Local energies for hard-core bosons on a graph of five sites and six bonds

The bonds ⟨ij⟩ are 1–2, 1–3, 2–3, 2–4, 3–4, 4–5. N bosons, at most one to a site, have H = Σ [V nᵢnⱼ − t(bᵢ†bⱼ + bⱼ†bᵢ)]. Enclose the lowest eigenvalue E₀ for
  (a) N = 3; t = 2 on 2–3, 3 on 1–2, 1–3 and 1 elsewhere; V = 1 on 4–5, −4 on 1–2, 1–3 and −2 elsewhere
  (b) N = 3; t = 1 on 2–3, 4–5 and 2 elsewhere; V = −4 on 2–3, 2 on 1–2, 1–3 and −2 elsewhere
  (c) N = 3; t = 2 on 1–2, 1–3 and 1 elsewhere; V = 8 on 4–5, 3 on 2–4, 3–4 and 4 elsewhere

Bounds are rounded outwards (lower ones down, upper ones up). Percentages come from the rounded numbers as printed.

(a) No off-diagonal element is positive, so by Perron–Frobenius some ground state is nonnegative and has every symmetry. Up to the site permutation (2 3), the amplitudes (with their weights) are ψ₁ on 11100 (1), ψ₂ on 11010 (2), ψ₃ on 11001 (2), ψ₄ on 10011 (1), ψ₅ on 01110 (1), ψ₆ on 01101 (1), ψ₇ on 01011 (2). The weight w counts the configurations that share an amplitude. H is symmetric for the squared norm Σ wψ², and ⟨H⟩ = Σ wψ(Hψ)/Σ wψ². On the amplitudes, H acts as
  (Hψ)₁ = −10ψ₁ − 2ψ₂
  (Hψ)₂ = −ψ₁ − 8ψ₂ − ψ₃ − 3ψ₅
  (Hψ)₃ = −ψ₂ − 6ψ₃ − ψ₄ − 3ψ₆
  (Hψ)₄ = −2ψ₃ + ψ₄ − 6ψ₇
  (Hψ)₅ = −6ψ₂ − 6ψ₅ − ψ₆
  (Hψ)₆ = −6ψ₃ − ψ₅ − 2ψ₆ − 2ψ₇
  (Hψ)₇ = −3ψ₄ − ψ₆ − 3ψ₇
The row sums are −12, −13, −11, −7, −13, −11, −7, so E₀ ≥ −13 (Gershgorin).

For any positive ψ, the lowest level is a weighted average of the entry-by-entry ratios Hψ/ψ, as the overlap of ψ with that nonnegative ground state shows. So the least ratio is a lower bound (Barta), while ⟨H⟩ is an upper bound. ψ = (5, 5, 2, 1, 5, 2, 1) gives Hψ = (−60, −62, −24, −9, −62, −23, −8), with ratios −12, −12.4, −12, −9, −12.4, −11.5, −8. The least gives E₀ ≥ −62/5 = −12.4, and ⟨H⟩ = (−300 − 620 − 96 − 9 − 310 − 46 − 16)/(25 + 50 + 8 + 1 + 25 + 4 + 2) = −1397/115 ≤ −12.1478.

ψ = (78, 87, 28, 7, 88, 27, 6) gives Hψ = (−954, −1066, −343, −85, −1077, −322, −66), with ratios of about −12.23, −12.25, −12.25, −12.14, −12.24, −11.93, −11. The least gives E₀ ≥ −1066/87 ≥ −12.2529, and ⟨H⟩ = (−74412 − 185484 − 19208 − 595 − 94776 − 8694 − 792)/(6084 + 15138 + 1568 + 49 + 7744 + 729 + 72) ≤ −12.2342.

Hence −12.2529 ≤ E₀ ≤ −12.2342, a gap of 0.84% of the trial energy's depth below the best unsymmetrized configuration (at −10). Numerically (uncertified) E₀ ≈ −12.2353, so the lower bound has 94% of the slack.

(b) Now
  (Hψ)₁ = −4ψ₂
  (Hψ)₂ = −2ψ₁ − ψ₂ − ψ₃ − 2ψ₅
  (Hψ)₃ = −ψ₂ + ψ₃ − 2ψ₄ − 2ψ₆
  (Hψ)₄ = −4ψ₃ − 2ψ₄ − 4ψ₇
  (Hψ)₅ = −4ψ₂ − 8ψ₅ − ψ₆
  (Hψ)₆ = −4ψ₃ − ψ₅ − 4ψ₆ − 4ψ₇
  (Hψ)₇ = −2ψ₄ − 2ψ₆ − 5ψ₇
The row sums are −4, −6, −4, −10, −13, −13, −9, so E₀ ≥ −13.

ψ = (1, 2, 2, 3, 6, 5, 4) gives Hψ = (−8, −18, −16, −30, −61, −50, −36), with ratios of about −8, −9, −8, −10, −10.17, −10, −9. The least gives E₀ ≥ −61/6 ≥ −10.1667, and ⟨H⟩ = (−8 − 72 − 64 − 90 − 366 − 250 − 288)/(1 + 8 + 8 + 9 + 36 + 25 + 32) = −1138/119 ≤ −9.5630.

ψ = (2, 4, 3, 5, 14, 9, 6) gives Hψ = (−16, −39, −29, −46, −137, −86, −58), with ratios of about −8, −9.75, −9.67, −9.2, −9.79, −9.56, −9.67. The least gives E₀ ≥ −137/14 ≥ −9.7858, and ⟨H⟩ = (−32 − 312 − 174 − 230 − 1918 − 774 − 696)/(4 + 32 + 18 + 25 + 196 + 81 + 72) = −1034/107 ≤ −9.6635.

ψ = (11, 25, 17, 26, 89, 51, 33) gives Hψ = (−100, −242, −162, −252, −863, −493, −319), with ratios of about −9.09, −9.68, −9.53, −9.69, −9.70, −9.67, −9.67. The least gives E₀ ≥ −863/89 ≥ −9.6967, and ⟨H⟩ = (−1100 − 12100 − 5508 − 6552 − 76807 − 25143 − 21054)/(121 + 1250 + 578 + 676 + 7921 + 2601 + 2178) ≤ −9.6746.

Hence −9.6967 ≤ E₀ ≤ −9.6746, a gap of 1.3% of the trial energy's depth below the best unsymmetrized configuration (at −8). Numerically E₀ ≈ −9.6752, so the lower bound has 97% of the slack.

(c) Now
  (Hψ)₁ = 12ψ₁ − 2ψ₂
  (Hψ)₂ = −ψ₁ + 6ψ₂ − ψ₃ − 2ψ₅
  (Hψ)₃ = −ψ₂ + 3ψ₃ − ψ₄ − 2ψ₆
  (Hψ)₄ = −2ψ₃ + 8ψ₄ − 4ψ₇
  (Hψ)₅ = −4ψ₂ + 10ψ₅ − ψ₆
  (Hψ)₆ = −4ψ₃ − ψ₅ + 4ψ₆ − 2ψ₇
  (Hψ)₇ = −2ψ₄ − ψ₆ + 10ψ₇
The row sums are 10, 2, −1, 2, 5, −3, 7, so E₀ ≥ −3.

ψ = (1, 2, 5, 2, 2, 6, 1) gives Hψ = (8, 2, −1, 2, 6, 0, 0), with ratios 8, 1, −0.2, 1, 3, 0, 0. The least gives E₀ ≥ −1/5 = −0.2, and ⟨H⟩ = (8 + 8 − 10 + 4 + 12)/(1 + 8 + 50 + 4 + 4 + 36 + 2) = 22/105 ≤ 0.2096.

ψ = (1, 5, 17, 7, 4, 20, 4) gives Hψ = (2, 4, −1, 6, 0, 0, 6), with ratios of about 2, 0.8, −0.06, 0.86, 0, 0, 1.5. The least gives E₀ ≥ −1/17 ≥ −0.0589, and ⟨H⟩ = (2 + 40 − 34 + 42 + 48)/(1 + 50 + 578 + 49 + 16 + 400 + 32) = 49/563 ≤ 0.0871.

ψ = (4, 18, 71, 25, 16, 83, 14) gives Hψ = (12, 1, 4, 2, 5, 4, 7), with ratios of about 3, 0.06, 0.06, 0.08, 0.31, 0.05, 0.5. The least gives E₀ ≥ 4/83 ≥ 0.0481, and ⟨H⟩ = (48 + 36 + 568 + 50 + 80 + 332 + 196)/(16 + 648 + 10082 + 625 + 256 + 6889 + 392) = 655/9454 ≤ 0.0693.

Hence 0.0481 ≤ E₀ ≤ 0.0693, a gap of 0.54% of the trial energy's depth below the best unsymmetrized configuration (at 4). Numerically E₀ ≈ 0.0681, so the lower bound has 94% of the slack.